Lower bounds from smaller clusters, for t K⁺ K⁻ μ⁻

Four point charges move in continuous three-dimensional space, with H = Σ pᵢ²/2mᵢ + Σᵢ<ⱼ qᵢqⱼ/rᵢⱼ and ħ = 1. Particles 1 to 4 are t, K⁺, K⁻, μ⁻, with charges +1, +1, −1, −1 and masses 26.58, 4.672, 4.672, 1 in muon masses, so that energies are in muonic hartree. Only Coulomb forces act, and nothing decays. E is the bottom of the spectrum, at zero total momentum. Labels such as 13 name groups of particles. Bound E by splitting H.

Bounds are rounded outwards (lower ones down, upper ones up), with each ν in the sums over pairs rounded down. Gaps, and percentages of them, come from the printed numbers.

If H is split into pieces, E is at least the sum of their ground energies. An attraction −g/r with kinetic energy νk²/2, where the momentum k is conjugate to the separation, has the ground energy −g²/(2ν). An isolated pair has ν = 1/mᵢ + 1/mⱼ:
attracting pairs | g | ν | energy alone
13 | 1 | 1/26.58 + 1/4.672 | −1.987
14 | 1 | 1/26.58 + 1 | −0.4819
23 | 1 | 1/4.672 + 1/4.672 | −1.168
24 | 1 | 1/4.672 + 1 | −0.4118

Drop the repulsions (12, 34) and divide each particle's kinetic energy equally among its attractions. Rounded down, the pairs get ν₁₃ = 0.1258; ν₁₄ = 0.5188; ν₂₃ = 0.2140; ν₂₄ = 0.6070, so E ≥ −½[1/0.1258 + 1/0.5188 + 1/0.2140 + 1/0.6070] ≥ −8.0985. Better, particle 1 gives all to 13; 2 gives all to 23; 3 gives 0.91 to 13 and 0.09 to 23; 4 gives 0.5 to 14 and 0.5 to 24. Then ν₁₃ = 0.2323; ν₁₄ = ν₂₄ = 0.5; ν₂₃ = 0.2333, and E ≥ −½[1/0.2323 + 2 × 1/0.5 + 1/0.2333] ≥ −6.2956.

At zero total momentum p₁ can be eliminated, and any combination Σcₙpₙ with cⱼ − cᵢ = 1 (and c₁ = 0) is conjugate to the separation of i and j. A semidefinite program picks
k₁₃ = 0.43p₂ + p₃ + 0.22p₄, ν₁₃ = 0.226
k₁₄ = 0.1p₂ + 0.03p₃ + p₄, ν₁₄ = 0.591
k₂₃ = −0.74p₂ + 0.26p₃ − 0.2p₄, ν₂₃ = 0.334
k₂₄ = −0.18p₂ − 0.03p₃ + 0.82p₄, ν₂₄ = 0.621
To three decimals, Σνk² is 0.251p₂² + 0.25p₃² + 1.033p₄² + 0.076p₂·p₃ + 0.077p₂·p₄ + 0.07p₃·p₄, and twice the kinetic energy is 0.252p₂² + 0.252p₃² + 1.038p₄² + 0.075p₂·p₃ + 0.075p₂·p₄ + 0.075p₃·p₄. Unrounded, the latter minus the former is positive semidefinite. So E ≥ −½[1/0.226 + 1/0.591 + 1/0.334 + 1/0.621] ≥ −5.3606.

A triple can also keep part of a repulsion. Each takes a positive part of the kinetic form, which fixes its three ν (rounded here, with their shares of the isolated values; the rest of each is spent in triples that lack that pair). Its energy is at least inf (hφ)/φ for its Hamiltonian h and any φ > 0 (Barta). Here log φ is a polynomial of 255 terms in compactified distances, and Bernstein expansions verify the infimum. With optimized shares:
134: potential −0.42/r₁₃ − 0.8/r₁₄ + 0.73/r₃₄, with ν₁₃ = 0.1049 (42%), ν₁₄ = 0.3747 (36%), ν₃₄ = 0.2610 (21%). Its pair 14 alone would have −0.8540, and the triple is above −0.85971.
234: potential −0.18/r₂₃ − 0.52/r₂₄ + 0.27/r₃₄, with ν₂₃ = 0.1078 (25%), ν₂₄ = 0.5096 (42%), ν₃₄ = 0.1867 (15%). Its pair 24 alone would have −0.2653, and the triple is above −0.26785.
123: potential −0.58/r₁₃ − 0.82/r₂₃ + 0.84/r₁₂, with ν₁₃ = 0.1465 (58%), ν₂₃ = 0.2928 (68%), ν₁₂ = 0.0569 (23%). Its pair 13 alone would have −1.148, and the triple is above −1.15876.
124: potential −0.2/r₁₄ − 0.48/r₂₄ + 0.16/r₁₂, with ν₁₄ = 0.4395 (42%), ν₂₄ = 0.5467 (45%), ν₁₂ = 0.0068 (2.7%). Its pair 24 alone would have −0.2107, and the triple is above −0.23474.
So E ≥ −0.85971 − 0.26785 − 1.15876 − 0.23474 ≥ −2.5211.

Alternatively, keep all six forces. At each distance R of its nuclei, a hydrogen molecule's electrons lie above the clamped curve W(R), which includes 1/R and is bounded below separately. Let −ε(s) be the resulting lower bound on the nuclear motion sk²/2 + W, so that ε(0) = 1.1746. Let 3 and 4 play the molecule's electrons, with an inverse mass of at least a = 0.214, and keep only the relative motion of 1 and 2, whose inverse masses, rounded down, add up to ν = 0.25162. Scaling gives s = ν/a ≥ 1.1, and E ≥ −ε/a = −1.0118/0.214 ≥ −4.7281. Better, give a share θ of the whole potential to this molecule, with a = 0.214, and the rest to a second, of opposite charges, in which 1 and 2 play the electrons, with inverse mass b = 0.03762. What is left lets the nuclei vibrate with s = (0.25162 − 2b)/a ≥ 0.82 and (1.214 − 2a)/b ≥ 20. So E ≥ −1.0118θ²/a − 1.0118(1 − θ)²/b, whose maximum, near θ = 0.850, is at least −4.0212. The value ε = 1.0118 isn't set by the well, but is all that is proved about W beyond R = 170.

From above, the separately calculated fragments 13 + 24 give E ≤ −2.3986, which 200 correlated Gaussians don't improve. Relative to that energy:
pieces | E ≥ | gap | seconds
pairs, equal shares | −8.0985 | 238% | –
pairs, tuned shares | −6.2956 | 162% | –
pairs, mixed momenta | −5.3606 | 123% | 0.03
triples | −2.5211 | 5.1% | 75
one hydrogen molecule | −4.7281 | 97% | –
two hydrogen molecules | −4.0212 | 68% | –
Thus −2.5211 ≤ E ≤ −2.3986, from the row for triples. Triples close 96% of the gap that pairs leave.

The rest is uncertified. The triples' own trial energies add up to −2.5003, so up to about 17% of their gap comes from bounding them, and the rest from the splitting. With the repulsions dropped, the best triples would give about −5.18. The last column is the loss, relative to |E|, of the best splitting without that triple and its copies.
triple | loss without it
134 | 16%
234 | 5.8%
123 | 51%
124 | 3.6%